A donor with 7 nuclei, in a field

An electron spin 1/2 has H = 20 Sᶻ + Σ A S·I (model values, MHz) with 1 × ²⁰⁹Bi (I = 9/2, A = 8) and 6 × ²⁹Si (I = 1/2, A = 3). Bound the lowest energy E at M = Sᶻ + Σ Iᶻ = −3, 0 and 2.

Bounds are rounded outwards (lower ones down, upper ones up), and the pieces' minima and the coefficients in Hψ/ψ are rounded down. Gains and percentages come from the printed bounds.

A star of bonds has no sign problem, so by Perron–Frobenius each group's total spin K is maximal in the lowest state, K = (9/2, 3). Give each a piece A S·K + βSᶻ − μm, with m = Sᶻ + Kᶻ. These sum to H − μM if Σβ = 20 + μ, and then E ≥ μM + the sum of their minima. Their lower Breit–Rabi levels are −A/4 − μm − ½√(A²(K+½)² + 2Aβm + β²), or AK/2 ± β/2 − μm in the stretched states m = ±(K+½). With μ = 0, β = (13, 7) gives E ≥ −27.500 − 8.878 = −36.378 at every M.

Barta's bound is E ≥ min Hψ/ψ for any ψ > 0, with the off-diagonal elements made negative. View a group as 2K qubits with n up, and take ψ = Π zⁿ. To the diagonal energy, flip-flops add −Σ|A|z(2K − n)/2 with the electron up, and −Σ|A|n/(2z) with it down.

M = −3. The basis state Sᶻ = −1/2, Kᶻ = (1/2, −3) gives E ≤ −(20 + 8×1/2 − 3×3)/2 = −7.5. With μ = −1.2 the minima are:
  A = 8, β = 12, at m = −1: −2 − 1.2 − ½√(40² − 192 + 12²) ≥ −22.898
  A = 3, β = 6.8, at m = −5/2: −0.75 − 3 − ½√(10.5² − 102 + 6.8²) ≥ −7.441
So E ≥ −22.898 − 7.441 + 3.6 = −26.739. With z = (0.75, 0.19), Hψ/ψ is at least:
  electron up, Σn = 4: −41.21 + 7n₁ + 1.785n₂, least at (0, 4): −34.07
  electron down, Σn = 5: 12.5 − 9.334n₁ − 9.395n₂, least at (0, 5): −34.475
So E ≥ −34.475 by Barta. Diagonalizing 11 states certifies [−24.8240, −24.8239], with ⟨Kᶻ⟩ ≈ (−0.89, −2.04).

M = 0. The basis state Sᶻ = −1/2, Kᶻ = (7/2, −3) gives E ≤ −(20 + 8×7/2 − 3×3)/2 = −19.5. With μ = −1 the minima are:
  A = 8, β = 11, at m = 1: −2 + 1 − ½√(40² + 176 + 11²) ≥ −22.778
  A = 3, β = 8, at m = −1/2: −0.75 − 0.5 − ½√(10.5² − 24 + 8²) ≥ −7.379
So E ≥ −22.778 − 7.379 = −30.157. With z = (1.36, 1), Hψ/ψ is at least:
  electron up, Σn = 7: −70.46 + 9.44n₁ + 3n₂, least at (1, 6): −43.02
  electron down, Σn = 8: 12.5 − 6.942n₁ − 3n₂, least at (8, 0): −43.036
So E ≥ −43.036 by Barta. Diagonalizing 14 states certifies [−28.5131, −28.5130], with ⟨Kᶻ⟩ ≈ (1.28, −1.04).

M = 2. The basis state Sᶻ = −1/2, Kᶻ = (9/2, −2) gives E ≤ −(20 + 8×9/2 − 3×2)/2 = −25. With μ = −1 the minima are:
  A = 8, β = 11, at m = 1: −2 + 1 − ½√(40² + 176 + 11²) ≥ −22.778
  A = 3, β = 8, at m = −1/2: −0.75 − 0.5 − ½√(10.5² − 24 + 8²) ≥ −7.379
So E ≥ −22.778 − 7.379 − 2 = −32.157. With z = (2.1, 7.3), Hψ/ψ is at least:
  electron up, Σn = 9: −153.8 + 12.4n₁ + 12.45n₂, least at (9, 0): −42.2
  electron down, Σn = 10: 12.5 − 5.905n₁ − 1.706n₂, least at (9, 1): −42.351
So E ≥ −42.351 by Barta. Diagonalizing 13 states certifies [−30.6114, −30.6113], with ⟨Kᶻ⟩ ≈ (2.45, −0.13).

Each bound's distance from the upper end of E's enclosure, relative to that end's gain below the basis state. The last two bounds optimize a log ψ that is quadratic in the n's:
M | gain | pieces | Barta | quadratic, lower | quadratic, upper
−3 | 17.3239 | 11% | 56% | −24.846 (0.13%) | −24.8238 (<0.01%)
0 | 9.013 | 18% | 161% | −28.80 (3.2%) | −28.5100 (0.033%)
2 | 5.6113 | 28% | 209% | −31.34 (13%) | −30.6013 (0.18%)